Zero-point isotope shift between ³¹P¹²⁸Te and ³¹P¹³⁰Te

The ²Π state of ³¹P¹²⁸Te, not rotating and with electron spin ignored, is modelled in cm⁻¹ on the whole line by

H = −1.730698 d²/dx² + V, V = 30940y² + 1600y³ − 800y⁴ − 1500y⁵, y = 1 − e⁻ˣ < 1.

Here x = 1.6(r − 2.267) for a bond length r in Å, and the reduced mass 24.93534 u gives the kinetic coefficient K = 1.730698. V was fitted to CCSD(T)/def2-TZVPP energies from 2.05 to 2.54 Å (rms error 0.8 cm⁻¹ about its unrounded minimum) and made to keep a single well outside that range; the rounded numbers define H.

For ³¹P¹³⁰Te (reduced mass 25.01047 u) V is the same and K = 1.725499. With E(K) the lowest eigenvalue, bound Δ = E(1.730698) − E(1.725499), and the rms spread of r in ³¹P¹²⁸Te. All claims are about this model, not about experiment.

Bounds, including derived ones and any figure marked "at least", are rounded outwards (lower ones down, upper ones up). Percentages of Δ come from the printed bounds, and ⟨V⟩ is the printed upper bound less the kinetic energy.

Sturm's theorem gives V ≥ 29937(y + 0.0003)² − 0.09, a Morse curve, so at each K used below

E(K) ≥ 1.0003√(29937K) − K/4 − 0.09.

This is 227.16 for ³¹P¹²⁸Te and 226.82 for ³¹P¹³⁰Te. The state exp(−px − be⁻ˣ) has kinetic energy Kp/2. For ³¹P¹²⁸Te, p = 133.24 and b = 133.7 give 115.29910 and ⟨V⟩ ≈ 115.65897, so E ≤ 230.95807, with energy variance 0.8084. For ³¹P¹³⁰Te, p = 133.44 and b = 133.9 give 115.12529 and ⟨V⟩ ≈ 115.48629, so E ≤ 230.61158, with energy variance 0.8037. From V ≥ 29900y², the next levels are at least 678.5 and 677.5. Temple's inequality subtracts 0.8084/447.54 and 0.8037/446.89, leaving the lower bounds 230.95626 and 230.60977.

Subtracting gives −3.5 ≤ Δ ≤ 4.2 with the Morse bound, which does not even fix the sign. But H is linear in K, so E(K) is concave, and the slope Δ/0.005199 lies between those of chords reaching a distance h further out on either side, to fictitious masses. Errors in E are then multiplied by 0.005199/h, while curvature costs more as h grows. With h = 0.9, the Morse formula gives E(2.630698) ≥ 279.97 and E(0.825499) ≥ 156.95, so

(279.97 − 230.95807)/0.9 ≤ Δ/0.005199 ≤ (230.61158 − 156.95)/0.9, or 0.28 ≤ Δ ≤ 0.43.

The table repeats this with three grades of bound on E, each also calculated at the fictitious masses. The last multiplies the trial state by a sextic in y (5 ms per mass), which gives [230.9574962, 230.9574963] and [230.6110075, 230.6110076] for the two real ones.

Δ from | Morse | Temple | Temple, 7 functions
subtraction | [−3.5, 4.2] | [0.3446, 0.3483] | [0.3464886, 0.3464888]
h = 0.9 | [0.28, 0.43] | [0.30, 0.42] | [0.30, 0.42]
h = 0.3 | [0.26, 0.43] | [0.332, 0.364] | [0.332, 0.364]
h = 0.07 | [0.05, 0.63] | [0.3426, 0.3505] | [0.3427, 0.3504]
h = 0.02 | [−0.7, 1.4] | [0.3447, 0.3483] | [0.3452, 0.3478]
h = 0.003 | [−7, 7] | [0.3430, 0.3500] | [0.34607, 0.34691]

With the Morse bound, chords at h = 0.9 narrow the width from 2220% of Δ to 43%. With Temple's, chords at h = 0.02 narrow the width from 1.1% of Δ to 1.0%. With 7 functions, subtraction (5.8×10⁻⁵% of Δ) beats the best chords (0.24%, at h = 0.003). The table's best ends give 0.3464886 ≤ Δ ≤ 0.3464888 cm⁻¹. The harmonic rule √30940·(√1.730698 − √1.725499) = 0.3478291 is too high by at least 0.0013; less the Morse term 0.005199/4 it is 0.3465294, too high by at least 4.0×10⁻⁵.

The slope dE/dK is ⟨−d²/dx²⟩. Chords to K = 1.730698 ± 0.002, with 11 functions, put it between 66.575 and 66.615, so Heisenberg's inequality gives Var x ≥ 1/(4·66.615). In the other direction, the sum rule Σₙ(Eₙ − E₀)|x₀ₙ|² = 1.730698 gives Var x ≤ 1.730698/(E₁ − E₀). From V ≥ 30000(y + 0.002)² − 4, E₂ ≥ 1126, and Lehmann's method with 10 functions proves E₁ − E₀ ≥ 459.46. Dividing by the scale 1.6 Å⁻¹, the rms spread of r in ³¹P¹²⁸Te lies in [3.8288, 3.8359] pm. A grid solution has 3.8326 pm, with 0.34% of the sum rule beyond n = 1 (both uncertified). The harmonic value 3.82200 pm is too low by at least 0.0068 pm.

Gaps and ratios use the printed bounds unless stated. Intermediate decimals and uncertified values are each rounded from full precision, but the Morse term is subtracted from the harmonic rule as printed.